Casimir bounds for Cu₁₀Fe₆ as a 16-site fragment of the honeycomb lattice

Sites 1, 3, 4, 13, 14, 16 are Fe³⁺ (s = 5/2); sites 2, 5…12, 15 are Cu²⁺ (s = 1/2). H = Σ J Sᵢ·Sⱼ over 17 bonds (model values, cm⁻¹):
J = 100 on 5–6, 6–9, 7–8, 7–10, 8–11, 9–10, 11–12
J = 60 on 1–2, 2–3, 3–6, 4–7, 10–13, 11–14, 14–15, 15–16
J = 20 on 3–4, 13–14
Bound E₀, the lowest of its 4.8×10⁷ energies, by splitting H into solvable pieces.

Bounds, including those in the coupled state's steps, are rounded outwards (lower ones down, upper ones up). Gaps, the slack and its shares come from the printed numbers.

If H is a sum of pieces, E₀ is at least the sum of their lowest eigenvalues. S(A) sums the spins on the sites A, so S(A)² = Σ s(s+1) + 2Σ Sᵢ·Sⱼ. Two such spins of sizes a and b, coupled to c (written a ⊗ b → c), have S(A)·S(B) = [c(c+1) − a(a+1) − b(b+1)]/2. Images are under (1 16)(2 15)(3 14)(4 13)(5 12)(6 11)(7 10)(8 9).

Minimizing each bond, E₀ ≥ −8×60×(1/2)×(5/2 + 1) − 2×20×(5/2)×(5/2 + 1) − 7×100×(1/2)×(1/2 + 1) = −1715. That would need S₃·S(2,4,6) = −2×1.75 − 8.75 = −12.25, below its minimum −11.25.

A star is a site with some of its neighbours. A linear program shares the couplings among stars:
  60 S₆·S(3,5,9) ≥ −60×(1/2)×(7/2 + 1) = −135; likewise S₁₁·S(8,12,14)
  60 S₂·S(1,3) ≥ −60×(1/2)×(5 + 1) = −180; likewise S₁₅·S(14,16)
  20 S₄·S(3,7) ≥ −20×(5/2)×(3 + 1) = −200; likewise S₁₃·S(10,14)
  40 S₆·S(5,9) ≥ −40×(1/2)×(1 + 1) = −40; likewise S₁₁·S(8,12)
  40 S₇·S(4,8) ≥ −40×(1/2)×(3 + 1) = −80; likewise S₁₀·S(9,13)
  50 S₇·S(8,10) ≥ −50×(1/2)×(1 + 1) = −50; likewise S₁₀·S(7,9)
  10 S₇·S₈ ≥ −10×(1/2)×(1/2 + 1) = −7.5; likewise S₉·S₁₀
Pairs in several pieces get their full J: 40 + 20 = 60 on 4–7; 60 + 40 = 100 on 5–6, 6–9; 50 + 40 + 10 = 100 on 7–8; 2×50 = 100 on 7–10 (and pairs equivalent by symmetry). So E₀ ≥ −2×135 − 2×180 − 2×200 − 2×40 − 2×80 − 2×50 − 2×7.5 = −1385.

Any state's mean energy bounds E₀ from above. A collinear state with 2, 4, 6, 8, 10, 12, 14, 16 down satisfies every bond and gives −2×125 − 8×75 − 7×25 = −1025. In a coupled state Sᵢ acts as gᵢS(A) (projection theorem), with g = 1 at first. Joining A to B adds the energy K times the product S(A)·S(B), where K = Σ J gᵢgⱼ over the bonds between them:
  Align S(1,3) to 5: g = 1/2.
  Align S(5,9) to 1: g = 1/2.
  Align S(8,12,14) to 7/2: g = 1/7 for s = 1/2 and 5/7 for s = 5/2.
  Align S(10,16) to 3: g = 1/6 for s = 1/2 and 5/6 for s = 5/2.
  Align S(13,15) to 3: g = 1/6 for s = 1/2 and 5/6 for s = 5/2.
  S(1,3) with S₂, 5 ⊗ 1/2 → 9/2: product (24.75 − 30 − 0.75)/2 = −3, K = 2×60×(1/2) = 60, energy −180; g scales by (30 − 3)/24.75 = 12/11 and −1/11.
  S(1,2,3) with S₇, 9/2 ⊗ 1/2 → 5: product (30 − 24.75 − 0.75)/2 = 2.25, K = 0, energy 0; g scales by (24.75 + 2.25)/30 = 9/10 and 1/10.
  S(1,2,3,7) with S₄, 5 ⊗ 5/2 → 5/2: product (8.75 − 30 − 8.75)/2 = −15, K = 20×(27/55) + 60×(1/10) = 174/11, energy −2610/11; g scales by (30 − 15)/8.75 = 12/7 and −5/7.
  S(8,12,14) with S₁₁, 7/2 ⊗ 1/2 → 3: product (12 − 15.75 − 0.75)/2 = −2.25, K = 2×100×(1/7) + 60×(5/7) = 500/7, energy −1125/7; g scales by (15.75 − 2.25)/12 = 9/8 and −1/8.
  S(1,2,3,4,7) with S(5,9), 5/2 ⊗ 1 → 7/2: product (15.75 − 8.75 − 2)/2 = 2.5, K = 0, energy 0; g scales by (8.75 + 2.5)/15.75 = 5/7 and 2/7.
  S(1…5,7,9) with S₆, 7/2 ⊗ 1/2 → 3: product (12 − 15.75 − 0.75)/2 = −2.25, K = 60×(324/539) + 2×100×(1/7) = 34840/539, energy < −145.435; g scales by (15.75 − 2.25)/12 = 9/8 and −1/8.
  S(1…7,9) with S(13,15), 3 ⊗ 3 → 6: product (42 − 12 − 12)/2 = 9, K = 0, energy 0; g scales by 1/2 and 1/2.
  S(8,11,12,14) with S(10,16), 3 ⊗ 3 → 6: product (42 − 12 − 12)/2 = 9, K = 0, energy 0; g scales by 1/2 and 1/2.
  S(1…7,9,13,15) with S(8,10,11,12,14,16), 6 ⊗ 6 → 0: product (0 − 42 − 42)/2 = −42, K = 100×(27/392)×(9/112) + 100×(27/392)×(1/12) + 100×(9/112)×(1/12) + 2×60×(1/12)×(5/12) + 20×(45/112)×(5/12) + 60×(1/12)×(45/112) > 11.32091, energy < −475.478.
So E₀ ≤ −180 − 2610/11 − 1125/7 − 145.435 − 475.478 < −1198.9, with S = 0.

method | certified E₀ | relative gap to −1263.7
17 bonds | ≥ −1715.0 | 36%
+ 30 stars | ≥ −1385.0 | 9.6%
+ mixtures of S(A)², S(B)², S(A)·S(B) on pairs, ≤ 6 connected sites, stars or bicliques (0.4 s) | ≥ −1385.0 | 9.6%
SDP, ⟨O†O⟩ ≥ 0 for O linear in the spins (64 moments, <0.1 s) | ≥ −2104.7 | 67%
collinear | ≤ −1025.0 | 19%
coupled | ≤ −1198.9 | 5.1%
matrix-product state (80 multiplets kept, S = 0, 1 s) | ≤ −1263.7 | 0

Uncertified ⟨Sᵢ·Sⱼ⟩, averaged over images, in the matrix-product state (coupled state in brackets): −1.52 (−1.48) on 1–2, −1.42 (−1.45) on 2–3, −7.74 (−7.20) on 3–4, −1.40 (−1.48) on 3–6, −1.50 (−1.48) on 4–7, −0.41 (−0.32) on 5–6, −0.34 (−0.32) on 6–9, −0.38 (−0.26) on 7–8, −0.26 (−0.24) on 7–10. The last split's slack, −1263.7 + 1385 = 121.3, divides among its pieces by how far their means in that state (from unrounded correlations) exceed their minima:
piece | mean | minimum | share with images
50 S₇·S(8,10) | −32 | −50 | 30%
20 S₄·S(3,7) | −185 | −200 | 25%
40 S₆·S(5,9) | −30.2 | −40 | 16%
60 S₆·S(3,5,9) | −129.4 | −135 | 9%
40 S₇·S(4,8) | −75.3 | −80 | 8%
60 S₂·S(1,3) | −176.3 | −180 | 6%
10 S₇·S₈ | −3.8 | −7.5 | 6%